Weighted cluster bounds for the Hubbard model on the chain at n = 2/5

Spin-½ electrons move on an infinite one-dimensional lattice. The bonds are j–(j+1). Each site has two bonds.

  H = −Σ_bonds t T_ij + Σ_sites U d_i,

with T_ij = Σ_σ (c†_iσ c_jσ + h.c.), n_i = n_i↑ + n_i↓ and d_i = n_i↑ n_i↓. Here t = 1 and U = 4. There are n = 2/5 electrons per site, and e is the ground-state energy per site. How well do clusters of 2 to 8 sites, and stars, bound e from below?

Bounds are rounded outwards (lower ones down, upper ones up), and levels are rounded down unless marked “about”. Unless stated otherwise, gaps and percentages come from the printed numbers.

Single bonds. Sharing each site's terms equally among its bonds writes H as a sum of two-site operators h.
  1 per cell: h = −T_12 + 2(d_1 + d_2). Its covalent and even ionic singlets form [[0, −2], [−2, 2]]. With N = 0 to 4 electrons the lowest levels are 0, −1, 1 − √5 ≥ −1.2361, 1 and 4.
A bond holds N = 4/5 on average, and the cheapest mixture has N = 0 and 1, with weights 1/5 and 4/5, so e ≥ 1/5 × (0) + 4/5 × (−1) = −0.8000.

Stars. Give each site its own terms, with μ = −0.5, and half of each of its bonds. Its neighbours then enter through a single orbital 2, with hopping ½√(Σt²).
  Σt² = 2 × 1², so h = −√0.5 T_12 + 4 d_1 + 0.5 n_1, with lowest levels 0, −0.5, −0.8490, 2.75 − 0.25√89 ≥ 0.3915 and 5 for N = 0 to 4.
So e ≥ −0.8490 − 0.5 × 0.4 = −1.0490.

Upper bounds come from trial states. Uncorrelated sites, filled at random so as to minimize just the on-site terms, have energy 0. A Hartree–Fock state (local spins up to 0.20, a net spin of 0.20 per site) gives e ≤ −0.6054. Matrix-product states of bond dimension 16, 40 and 100 give e ≤ −0.6642, −0.6656 and −0.6659. A gap is the distance from a lower bound to −0.6659, relative to the energy 0.6659 gained over the uncorrelated sites.

Anderson's clusters. Averaging a ground state over the lattice's symmetries keeps its energy and gives equivalent terms equal means. So if a cluster operator h has the same total coefficient, for each type of term, as one cell of H − μ Σ n_i, then e − 0.4μ = ⟨h⟩, which is at least the lowest level λ of h over all sectors of particle number and Sᶻ. Each bound has its own best μ, and a cluster's means refer to a mixture of the lowest states of h with the right density. The table gives the lower bound on e when each total is shared equally, and when the shares are optimized.
row | sites | bonds | largest sector | equal weights | optimized | gap | seconds
(a) | 0 1 2 | 2 | 9 | −0.7823 | −0.7460 | 12% | <0.1
(b) | 0 1 2 3 | 3 | 36 | −0.7569 | −0.7182 | 7.9% | <0.1
(c) | 0 1 2 3 4 | 4 | 100 | −0.7598 | −0.7166 | 7.6% | 0.1
(d) | 0 1 2 3 4 5 | 5 | 400 | −0.7218 | −0.6925 | 4.0% | 0.3
(e) | 0 1 2 3 4 5 6 | 6 | 1225 | −0.7144 | −0.6855 | 2.9% | 1
(f) | 0 1 2 3 4 5 6 7 | 7 | 4900 | −0.7090 | −0.6812 | 2.3% | 8
With equal weights (c) loses to some smaller cluster. Optimized, (d) with 6 sites beats every equal-weight row.

Number the sites as listed, from 1. Row (a) has bonds 12 23. Its optimized weights, at μ = −1.17, round to
  h = −(T_12 + T_23)/2 + 2.02(d_1 + d_3)/2 + 1.98 d_2 + 0.5(n_1 + n_3)/2 + 0.67 n_2.
With 0, 1, 2, … electrons the lowest levels are about 0.00, −0.278, −0.279, 0.31, 1.44, 3.39, 6.34. The proved minimum gives e ≥ −0.2791 − 1.17 × 0.4 = −0.7471. A separate certificate, not shown, has less rounded coefficients, and its own minimum over all particle numbers gives −0.7460.

Row (c) has bonds 12 23 34 45. Its optimized weights, at μ = −1.02, round to
  h = −0.28(T_12 + T_45)/2 − 0.72(T_23 + T_34)/2 + 0.34(d_1 + d_5)/2 + 2.08(d_2 + d_4)/2 + 1.58 d_3 + 0.04(n_1 + n_5)/2 + 0.55(n_2 + n_4)/2 + 0.43 n_3.
The levels are about 0.00, −0.21, −0.309, −0.307, −0.24, −0.02, 0.25, 0.87, 2.06, 3.76, 6.04. The proved minimum gives e ≥ −0.3086 − 1.02 × 0.4 = −0.7166.

Row (d) has bonds 12 23 34 45 56. Its optimized weights, at μ = −1.1, round to
  h = −0.24(T_12 + T_56)/2 − 0.47(T_23 + T_45)/2 − 0.29 T_34 + 0.37(d_1 + d_6)/2 + 1.41(d_2 + d_5)/2 + 2.22(d_3 + d_4)/2 + 0.1(n_1 + n_6)/2 + 0.4(n_2 + n_5)/2 + 0.6(n_3 + n_4)/2.
The levels are about 0.00, −0.17, −0.253, −0.252, −0.204, −0.05, 0.19, 0.55, 1.01, 1.94, 2.95, 4.44, 6.20. The proved minimum gives e ≥ −0.2527 − 1.1 × 0.4 = −0.6927. A separate certificate with less rounded coefficients gives −0.6925.

Row (e) has bonds 12 23 34 45 56 67. In its certificate, at μ = −1.19, h is the sum over rows of the coefficient times the average of the operators.
operators | equal share | mean at equal shares (uncertified) | optimized coefficient, rounded
T_ij, total −1:
  T_12, T_67 | 1/3 | 0.67 | −0.15
  T_23, T_56 | 1/3 | 0.82 | −0.36
  T_34, T_45 | 1/3 | 0.79 | −0.49
d_i, total 4:
  d_1, d_7 | 2/7 | 0.001 | 0.17
  d_2, d_6 | 2/7 | 0.01 | 0.98
  d_3, d_5 | 2/7 | 0.02 | 1.8
  d_4 | 1/7 | 0.02 | 1.05
n_i, total 1.19:
  n_1, n_7 | 2/7 | 0.25 | 0.09
  n_2, n_6 | 2/7 | 0.47 | 0.31
  n_3, n_5 | 2/7 | 0.45 | 0.5
  n_4 | 1/7 | 0.46 | 0.29
The levels are about 0.00, −0.15, −0.210, −0.209, −0.184, −0.11, 0.01, 0.20, 0.45, 0.87, 1.52, 2.32, 3.39, 4.76, 6.38. The proved minimum gives e ≥ −0.2104 − 1.19 × 0.4 = −0.6864. A separate certificate with less rounded coefficients gives −0.6855. Equal weights let ⟨n_2⟩ exceed ⟨n_1⟩ by 0.22, and the optimum brings both to about 0.40.

Reweighting (e) gains 0.0289, or 60% of its gap at equal weights. By the unrounded bounds of separate runs, reweighting only n_i gives 57% of that gain, only d_i gives 35% and only T_ij gives 13%. Reweighting all but n_i gives 39%, all but d_i gives 73% and all but T_ij gives 72%.

The gap 0.0196 of (e) splits among the terms of H by the difference of their uncertified means:
term | coefficient per site | mean in the bound | in the best trial state | part of the gap
T_ij | −1 | 0.72377 | 0.70481 | 0.0190
d_i | 4 | 0.00958 | 0.00972 | 0.0006

Result: −0.6812 ≤ e ≤ −0.6659, a gap of 2.3%. The lower bound comes from row (f), by a separate certificate that is not shown. The best mean-field energy found, −0.6054, is too high by 0.0605 to 0.0758.